When does the cut and shifted Coulomb potential first bind in the s wave? Pointwise and averaged bounds

Take H = −∇² − g v(r) (ħ = 1, mass ½) in the continuum in three dimensions, with v(r) = 1/r − 1 for r < 1 and v = 0 beyond. Bound states with ℓ = 0 appear at g = g₁, g₂, …. Write the radial function at zero energy as f, and bound g₁ by iterating from f₀ = 1 − r/2. Compare the start 1 − r⁴/5, and the case of ℓ = 1.

Bounds are rounded outwards (lower ones down, upper ones up), and Temple's parameter ρ is rounded down. Errors and gaps come from the printed numbers.

Let h = Gf be the bounded solution of −h″ − 2h′/r = v f on r ≤ 1 with h′(1) = −h(1), which joins on to the radial function 1/r outside. G has a positive kernel and eigenvalues 1/gⱼ, so g₁ lies between the extremes of f/Gf for any positive f (Collatz–Wielandt). Put fₙ₊₁ = Gfₙ.

v f₀ = 1/r − 3/2 + r/2
f₁ = 5/12 − r/2 + r²/4 − r³/24
f₀/f₁ has its minimum 1/(5/12) = 12/5 = 2.4 at r = 0, and has its maximum (1/2)/(1/8) = 4 at r = 1. Indeed f₀ − (12/5)f₁ = r(7 − 6r + r²)/10 ≥ 0.
v f₁ = 5/(12r) − 11/12 + 3r/4 − 7r²/24 + r³/24
f₂ = 23/160 − 5r/24 + 11r²/72 − r³/16 + 7r⁴/480 − r⁵/720
f₁/f₂ has its minimum (5/12)/(23/160) = 200/69 ≈ 2.8986 at r = 0, and has its maximum (1/8)/(7/180) = 45/14 ≈ 3.2143 at r = 1.
v f₂ = 23/(160r) − 169/480 + 13r/36 − 31r²/144 + 37r³/480 − 23r⁴/1440 + r⁵/720
f₃ = 4759/100800 − 23r/320 + 169r²/2880 − 13r³/432 + 31r⁴/2880 − 37r⁵/14400 + 23r⁶/60480 − r⁷/40320
f₂/f₃ has its minimum (23/160)/(4759/100800) = 14490/4759 ≈ 3.0448 at r = 0, and has its maximum (7/180)/(503/40320) = 1568/503 ≈ 3.1173 at r = 1. Then f₄ is found in the same way, but not written out.

G is symmetric, so aᵢ₊ⱼ = ∫₀¹ r² v fᵢ fⱼ dr depends only on i + j, and each aₖ/aₖ₊₁ is a Rayleigh quotient above g₁.
a₀ = 1/2 − 2/3 + 5/16 − 1/20 = 23/240 ≈ 0.09583333
a₁ = 5/24 − 3/8 + 29/96 − 2/15 + 1/32 − 1/336 = 17/560 ≈ 0.03035714, a₀/a₁ = 161/51 ≈ 3.156863
a₂ = 14183/1451520 ≈ 0.009771136, a₁/a₂ = 44064/14183 ≈ 3.106818
a₃ = 251887/79833600 ≈ 0.003155150, a₂/a₃ = 780065/251887 ≈ 3.096885
a₄ ≈ 0.001019512, a₃/a₄ ≈ 3.094765

Temple's inequality needs a number ρ ≤ g₂. Here Tr G = ∫₀¹ r v dr = 1/2 = 0.5, so g₁ ≤ a₁/a₂ ≤ 3.107 gives g₂ ≥ 1/(1/2 − 1/3.107) ≥ 5.61. With ρ = 5.61, g₁ ≥ (ρaₖ₊₁ − aₖ)/(ρaₖ₊₂ − aₖ₊₁) if the numerator is positive, and k = 0 gives about 0.0744702/0.0244589. The row for fₙ gives the extremes of fₙ₋₁/fₙ, and then Temple's lower and Rayleigh's upper bound from the unrounded moments up to a₂ₙ, each pair with its relative gap.

iterate | least ratio | greatest | gap/g₁ | Temple | Rayleigh | gap/g₁
f₁ | 2.40 | 4.00 | 52% | 3.044 | 3.107 | 2.0%
f₂ | 2.89 | 3.22 | 11% | 3.0921 | 3.09477 | 0.086%
f₃ | 3.044 | 3.118 | 2.4% | 3.094071 | 3.094199 | 0.0041%
f₄ | 3.082 | 3.0991 | 0.55% | 3.0941641 | 3.0941705 | 0.00021%

A validated node count gives 3.09416895 < g₁ < 3.09416896, and g₂ ≈ 13.88. Measured from the middle of that interval, the last step divided the least ratio's error by 4.1 and Rayleigh's by 19. Knowing g₂ ≥ 13.8 would raise Temple's bound at f₂ to 3.094152, and cut its error from 0.067% to 0.00055%.

Starting instead from f₀ = 1 − r⁴/5:
v f₀ = 1/r − 1 − r³/5 + r⁴/5
f₁ = 37/75 − r/2 + r²/6 + r⁵/150 − r⁶/210
f₀/f₁ has its minimum 1/(37/75) = 75/37 ≈ 2.0270 at r = 0, and has its maximum (4/5)/(17/105) = 84/17 ≈ 4.9412 at r = 1. Indeed f₀ − (75/37)f₁ = r(2625 − 875r − 518r³ − 35r⁴ + 25r⁵)/2590 ≥ 0.
v f₁ = 37/(75r) − 149/150 + 2r/3 − r²/6 + r⁴/150 − 2r⁵/175 + r⁶/210
f₂ = 139/784 − 37r/150 + 149r²/900 − r³/18 + r⁴/120 − r⁶/6300 + r⁷/4900 − r⁸/15120
f₁/f₂ has its minimum (37/75)/(139/784) = 29008/10425 ≈ 2.7825 at r = 0, and has its maximum (17/105)/(37/756) = 612/185 ≈ 3.3081 at r = 1.
a₀ = 1/2 − 1/3 − 1/15 + 2/35 + 1/250 − 1/275 = 1516/9625 ≈ 0.1575065
a₁ = 12949/270270 ≈ 0.04791135, a₀/a₁ = 1064232/323725 ≈ 3.287457
a₂ ≈ 0.01530272, a₁/a₂ ≈ 3.130904
So a₁/a₂ gives g₁ ≤ 3.131, an error of 1.2% instead of 0.41%, and f₁/f₂ lies between 2.78 and 3.31, a gap of 17% instead of 11%.

For ℓ = 1, the radial function is r f, −h″ − 4h′/r = v f with h′(1) = −3h(1), and aᵢ₊ⱼ = ∫₀¹ r⁴ v fᵢ fⱼ dr. From f₀ = 1 − 3r/4:
v f₀ = 1/r − 7/4 + 3r/4
f₁ = 1/8 − r/4 + 7r²/40 − r³/24
f₀/f₁ has its minimum 1/(1/8) = 8 at r = 0, and has its maximum (1/4)/(1/120) = 30 at r = 1.
v f₁ = 1/(8r) − 3/8 + 17r/40 − 13r²/60 + r³/24
f₂ = 1/90 − r/32 + 3r²/80 − 17r³/720 + 13r⁴/1680 − r⁵/960
f₁/f₂ has its minimum (1/8)/(1/90) = 45/4 = 11.25 at r = 0, and has its maximum (1/120)/(1/2240) = 56/3 ≈ 18.667 at r = 1.
a₀ = 1/4 − 1/2 + 11/32 − 9/112 = 3/224 ≈ 0.01339286
a₁ = 1/32 − 3/32 + 113/960 − 257/3360 + 49/1920 − 1/288 = 31/40320 ≈ 0.0007688492, a₀/a₁ = 540/31 ≈ 17.41935
a₂ = 181/3801600 ≈ 0.00004761153, a₁/a₂ = 20460/1267 ≈ 16.14838
a₃ = 7867/2594592000 ≈ 3.032076×10⁻⁶, a₂/a₃ = 247065/15734 ≈ 15.70262
a₄ ≈ 1.952854×10⁻⁷, a₃/a₄ = 5286624/340493 ≈ 15.52638
Tr G² = 1/180 ≈ 0.0055556 and g₁ ≤ a₁/a₂ ≤ 16.15 allow ρ = 24.1. Temple's quotient at f₂ is about 0.0000254615/(1.67430×10⁻⁶), so the moments give 15.20 ≤ g₁ ≤ 15.53, while f₁/f₂ lies between 11.2 and 18.7. These gaps are 2.1% and 49% of the node count's g₁ ≈ 15.40.